A sum of squares for the cluster model in a field on an octahedron

Each site has a spin ½ with Pauli matrices X, Y, Z, and a string is a product of these. Enclose the lowest eigenvalue E₀ of
  (a) H = −3X₁Z₂Z₃Z₄Z₅ − 3Z₁X₂Z₃Z₄Z₆ − 3Z₁Z₂X₃Z₅Z₆ − 3Z₁Z₂X₄Z₅Z₆ − 3Z₁Z₃Z₄X₅Z₆ − 3Z₂Z₃Z₄Z₅X₆ − Y₁ − Y₂ − Y₃ − Y₄ − Y₅ − Y₆
  (b) H = −X₁Z₂Z₃Z₄Z₅ − Z₁X₂Z₃Z₄Z₆ − Z₁Z₂X₃Z₅Z₆ − Z₁Z₂X₄Z₅Z₆ − Z₁Z₃Z₄X₅Z₆ − Z₂Z₃Z₄Z₅X₆ − X₁ − X₂ − X₃ − X₄ − X₅ − X₆
  (c) H = −3X₁Z₂Z₃Z₄Z₅ − 3Z₁X₂Z₃Z₄Z₆ − 3Z₁Z₂X₃Z₅Z₆ − 3Z₁Z₂X₄Z₅Z₆ − 3Z₁Z₃Z₄X₅Z₆ − 3Z₂Z₃Z₄Z₅X₆ − 2Y₁ − 2Y₂ − 2Y₃ − 2Y₄ − 2Y₅ − 2Y₆

Bounds are rounded outwards (lower ones down, upper ones up). Unless stated otherwise, percentages come from the rounded numbers as printed.

(a) Giving each term its own lowest eigenvalue, E₀ ≥ −24. The aim is to write the energy as a constant plus squares A†A, whose means cannot be negative. H is unchanged by the site permutations (1 2 3 6 5 4), (1 6) and (1 2 6 5). Average the ground state over the group that these generate, and write ≃ between operators that then have equal means. Then H ≃ −18X₁Z₂Z₃Z₄Z₅ − 6Y₁. In A†A, two strings with real coefficients leave a cross term only if they commute, and a relative factor i reverses that. Take
  A₁ = 12 − 11Z₁Z₂X₃Z₅Z₆ − 4Y₆ − 2iX₁X₂Z₃Z₄Z₅ + 2iZ₁X₂Z₃Z₄X₆
    A₁†A₁ = 289 − 264Z₁Z₂X₃Z₅Z₆ − 96Y₆ − 44Y₁Y₂Y₃Z₄Z₆ + 44Y₂Y₃Z₄Z₅Y₆ − 16Z₁X₂Z₃Z₄Z₆ ≃ 289 − 280X₁Z₂Z₃Z₄Z₅ − 96Y₁
Let W = A₁†A₁, and compare it with the energy term by term:
operator | coefficient in W | in 16H
X₁Z₂Z₃Z₄Z₅ | −280 | −288
Y₁ | −96 | −96
1 | 289 | 0
So 16H ≃ W − 289 − 8X₁Z₂Z₃Z₄Z₅. As ⟨W⟩ ≥ 0 and no string's mean exceeds 1 in size, E₀ ≥ (−289 − 8)/16 = −297/16 = −18.5625.

For an upper bound, take the state with X₁Z₂Z₃Z₄Z₅ = Z₂Z₃Z₄Z₅X₆ = Z₁X₂Z₃Z₄Z₆ = Z₁Z₃Z₄X₅Z₆ = Z₁Z₂X₃Z₅Z₆ = Z₁Z₂X₄Z₅Z₆ = 1. Only products of the fixed strings have nonzero means, so ⟨Y₁⟩ = ⟨Y₂⟩ = ⟨Y₃⟩ = ⟨Y₄⟩ = ⟨Y₅⟩ = ⟨Y₆⟩ = 0. This gives ⟨H⟩ = −3 − 3 − 3 − 3 − 3 − 3 = −18.

Hence −18.5625 ≤ E₀ ≤ −18, a gap of 3.1% of the trial energy's depth below the spectrum's mean (at 0). Numerically (uncertified) E₀ ≈ −18.2045, so the lower bound has 64% of the slack.

(b) Term by term, E₀ ≥ −12. Average as before. Then H ≃ −6X₁Z₂Z₃Z₄Z₅ − 6X₁. Take
  A₁ = 6 − 5Z₁Z₂X₃Z₅Z₆ − 5X₂ − 3iY₂Z₃Z₄Z₅X₆ + 3iY₁Z₂X₃Z₅Z₆
    A₁†A₁ = 104 − 60Z₁Z₂X₃Z₅Z₆ − 60X₂ + 30Z₁X₂Y₃Z₄Y₆ − 30X₁ − 30Z₂Z₃Z₄Z₅X₆ − 30Y₁Y₂X₃Z₅Z₆ ≃ 104 − 90X₁Z₂Z₃Z₄Z₅ − 90X₁
Let W = A₁†A₁:
operator | in W | in 15H
X₁Z₂Z₃Z₄Z₅ | −90 | −90
X₁ | −90 | −90
1 | 104 | 0
So 15H ≃ W − 104. As ⟨W⟩ ≥ 0, E₀ ≥ −104/15 ≥ −6.9334.

For an upper bound, start from the state with X₁Z₂Z₃Z₄Z₅ = Z₂Z₃Z₄Z₅X₆ = Z₁X₂Z₃Z₄Z₆ = Z₁Z₃Z₄X₅Z₆ = Z₁Z₂X₃Z₅Z₆ = Z₁Z₂X₄Z₅Z₆ = 1. With c = cos θ and s = sin θ, U = exp(iθG/2) has U†PU = cP + i·sPG if P anticommutes with G. Apply U in turn for
  G = Z₁Z₃Y₄X₅Z₆, c₁ = 15/17, s₁ = −8/17
  G = Z₁Z₃Z₄X₅Y₆, c₂ = 12/13, s₂ = −5/13
  G = Z₂Y₃Z₄Z₅X₆, c₃ = 40/41, s₃ = 9/41
Only products of the fixed strings have nonzero means in the starting state, so ⟨X₁Z₂Z₃Z₄Z₅⟩ = ⟨Z₂Z₃Z₄Z₅X₆⟩ = c₁c₃ − s₁c₂s₃ = 8664/9061, ⟨Z₁X₂Z₃Z₄Z₆⟩ = ⟨Z₁Z₃Z₄X₅Z₆⟩ = c₁c₂c₃ − s₁s₃ = 8136/9061, ⟨Z₁Z₂X₃Z₅Z₆⟩ = ⟨Z₁Z₂X₄Z₅Z₆⟩ = c₂ = 12/13, ⟨X₁⟩ = ⟨X₆⟩ = −c₁s₂ = 75/221, ⟨X₂⟩ = ⟨X₅⟩ = −s₂s₃ = 45/533, ⟨X₃⟩ = ⟨X₄⟩ = −s₁c₂c₃ − c₁s₃ = 2085/9061. This gives ⟨H⟩ = −8664/9061 − 8136/9061 − 12/13 − 12/13 − 8136/9061 − 8664/9061 − 75/221 − 45/533 − 2085/9061 − 2085/9061 − 45/533 − 75/221 ≤ −6.8621.

Hence −6.9334 ≤ E₀ ≤ −6.8621, a gap of 1.0% of the trial energy's depth below the spectrum's mean (at 0). Numerically E₀ ≈ −6.9282, so the upper bound has 93% of the slack.

(c) Term by term, E₀ ≥ −30. Average as before. Then H ≃ −18X₁Z₂Z₃Z₄Z₅ − 12Y₁. Take
  A₁ = X₁X₂Z₃Z₄Z₅ + Z₁Z₂Z₃Z₄Z₅ − Z₁X₂X₃Z₅Z₆ + X₁Z₂X₃Z₅Z₆
    A₁² = 4 − 4Y₁Y₂ − 4Y₁Y₃Z₄Z₆ + 4Y₂Y₃Z₄Z₆ ≃ 4 − 4Y₁Y₂ − 4Y₁Y₂Z₅Z₆ + 4Y₁Z₂Y₃Z₄
  A₂ = 7 − 3X₁Z₂Z₃Z₄Z₅ − 8Y₁ − Y₃ − X₃X₄ − 2X₁X₆ + 2iX₁X₂Z₃Z₄Z₆ + 2iX₁Z₃Z₄X₅Z₆ + 2iX₁Z₂X₃Z₅Z₆
    A₂†A₂ = 140 − 42X₁Z₂Z₃Z₄Z₅ − 112Y₁ − 14Y₃ − 14X₃X₄ − 28X₁X₆ − 6X₁Z₂Y₃Y₄Z₅ + 12Z₂Z₃Z₄Z₅X₆ + 12Y₂Z₅Z₆ + 12Z₂Y₅Z₆ + 12Y₃Z₄Z₆ + 16Y₁Y₃ + 16Y₁X₃X₄ − 32Z₁X₂Z₃Z₄Z₆ − 32Z₁Z₃Z₄X₅Z₆ − 32Z₁Z₂X₃Z₅Z₆ + 4X₁Y₃X₆ + 4X₁X₂X₃Z₄Z₆ + 4X₁X₃Z₄X₅Z₆ − 4X₁Z₂Z₃Z₅Z₆ + 4X₁X₃X₄X₆ − 8X₂Z₃Z₄Y₆ − 8Z₃Z₄X₅Y₆ − 8Z₂X₃Z₅Y₆ + 8X₂X₅ + 8Y₂Y₃Z₄Z₅ + 8Z₂Y₃Z₄Y₅ ≃ 140 − 126X₁Z₂Z₃Z₄Z₅ − 126Y₁ − 34X₁X₆ − 6X₁Z₂Y₃Y₄Z₅ + 36Z₁Y₂Z₅ + 16Y₁Y₂ + 20Y₁X₂X₅ + 8X₁Z₂Z₃X₄X₅ − 4Z₁Z₂Z₃Z₄X₅ + 4X₁X₂X₅X₆ − 24Y₁X₂Z₃Z₄ + 16Y₁Y₂Z₅Z₆
  A₃ = 4 − 11Z₁X₂Z₃Z₄Z₆ − Z₁Z₃Z₄X₅Z₆ − 2Y₄ + 8X₂X₅ + 4iZ₁Z₂Z₃Z₄Z₅ − 4iZ₁X₂Z₃Z₄X₆ + 2iZ₁Z₂X₄X₅Z₆ + iZ₁X₂X₃Z₅Z₆
    A₃†A₃ = 243 − 104Z₁X₂Z₃Z₄Z₆ − 184Z₁Z₃Z₄X₅Z₆ − 16Y₄ + 86X₂X₅ − 88Y₂Z₅Z₆ − 88Y₆ + 22Y₃Z₄Z₅ − 8Z₂Y₅Z₆ − 8X₂X₅Y₆ + 4Z₂Z₃Y₄ − 32X₂Y₄X₅ + 16Z₁Z₂Z₃X₄Z₅ − 16Z₁X₂Z₃X₄X₆ − 8Z₁Z₂Z₄X₅Z₆ + 32Z₁Y₂X₄Z₆ + 16Z₁X₃Y₅Z₆ − 16Z₃Y₄Y₅Z₆ − 8Y₂Y₃Z₄Z₆ − 8Y₃Z₄Z₅Y₆ + 4Y₂X₃X₄Y₅ ≃ 243 − 288X₁Z₂Z₃Z₄Z₅ − 104Y₁ + 86X₁X₆ − 70Z₁Y₂Z₅ − 40Y₁X₂X₅ + 8Z₁Z₂Z₃Z₄X₅ − 16X₁Z₂Z₃X₄X₅ + 48Y₁X₂Z₃Z₄ − 32Y₁Z₂Y₃Z₄ + 4X₁Y₂Y₅X₆
Let W = 8A₁² + 2A₂†A₂ + A₃†A₃:
operator | in W | in 30H
X₁Z₂Z₃Z₄Z₅ | 2·(−126) − 288 = −540 | −540
Y₁ | 2·(−126) − 104 = −356 | −360
Y₁Y₂ | 8·(−4) + 2·16 = 0 | 0
Y₁Y₂Z₅Z₆ | 8·(−4) + 2·16 = 0 | 0
Y₁Z₂Y₃Z₄ | 8·4 − 32 = 0 | 0
X₁X₆ | 2·(−34) + 86 = 18 | 0
X₁Z₂Y₃Y₄Z₅ | 2·(−6) = −12 | 0
Z₁Y₂Z₅ | 2·36 − 70 = 2 | 0
Y₁X₂X₅ | 2·20 − 40 = 0 | 0
X₁Z₂Z₃X₄X₅ | 2·8 − 16 = 0 | 0
Z₁Z₂Z₃Z₄X₅ | 2·(−4) + 8 = 0 | 0
X₁X₂X₅X₆ | 2·4 = 8 | 0
Y₁X₂Z₃Z₄ | 2·(−24) + 48 = 0 | 0
X₁Y₂Y₅X₆ | 4 | 0
1 | 8·4 + 2·140 + 243 = 555 | 0
So 30H ≃ W − 555 − 4Y₁ − 18X₁X₆ + 12X₁Z₂Y₃Y₄Z₅ − 2Z₁Y₂Z₅ − 8X₁X₂X₅X₆ − 4X₁Y₂Y₅X₆. Thus E₀ ≥ (−555 − 4 − 18 − 12 − 2 − 8 − 4)/30 = −201/10 = −20.1.

For an upper bound, take the state with X₁Z₂Z₃Z₄Z₅ = Z₂Z₃Z₄Z₅X₆ = Z₁X₂Z₃Z₄Z₆ = Z₁Z₃Z₄X₅Z₆ = Z₁Z₂X₃Z₅Z₆ = Z₁Z₂X₄Z₅Z₆ = 1. Then ⟨Y₁⟩ = ⟨Y₂⟩ = ⟨Y₃⟩ = ⟨Y₄⟩ = ⟨Y₅⟩ = ⟨Y₆⟩ = 0. This gives ⟨H⟩ = −3 − 3 − 3 − 3 − 3 − 3 = −18.

Hence −20.1 ≤ E₀ ≤ −18, a gap of 12% of the trial energy's depth below the spectrum's mean (at 0). Numerically E₀ ≈ −18.8931, so the lower bound has 57% of the slack. Of the unrounded lower bound's slack in the ground state, in shares rounded to add up, the squares in turn hold 2%, 27%, 42%, and the leftover terms 29%.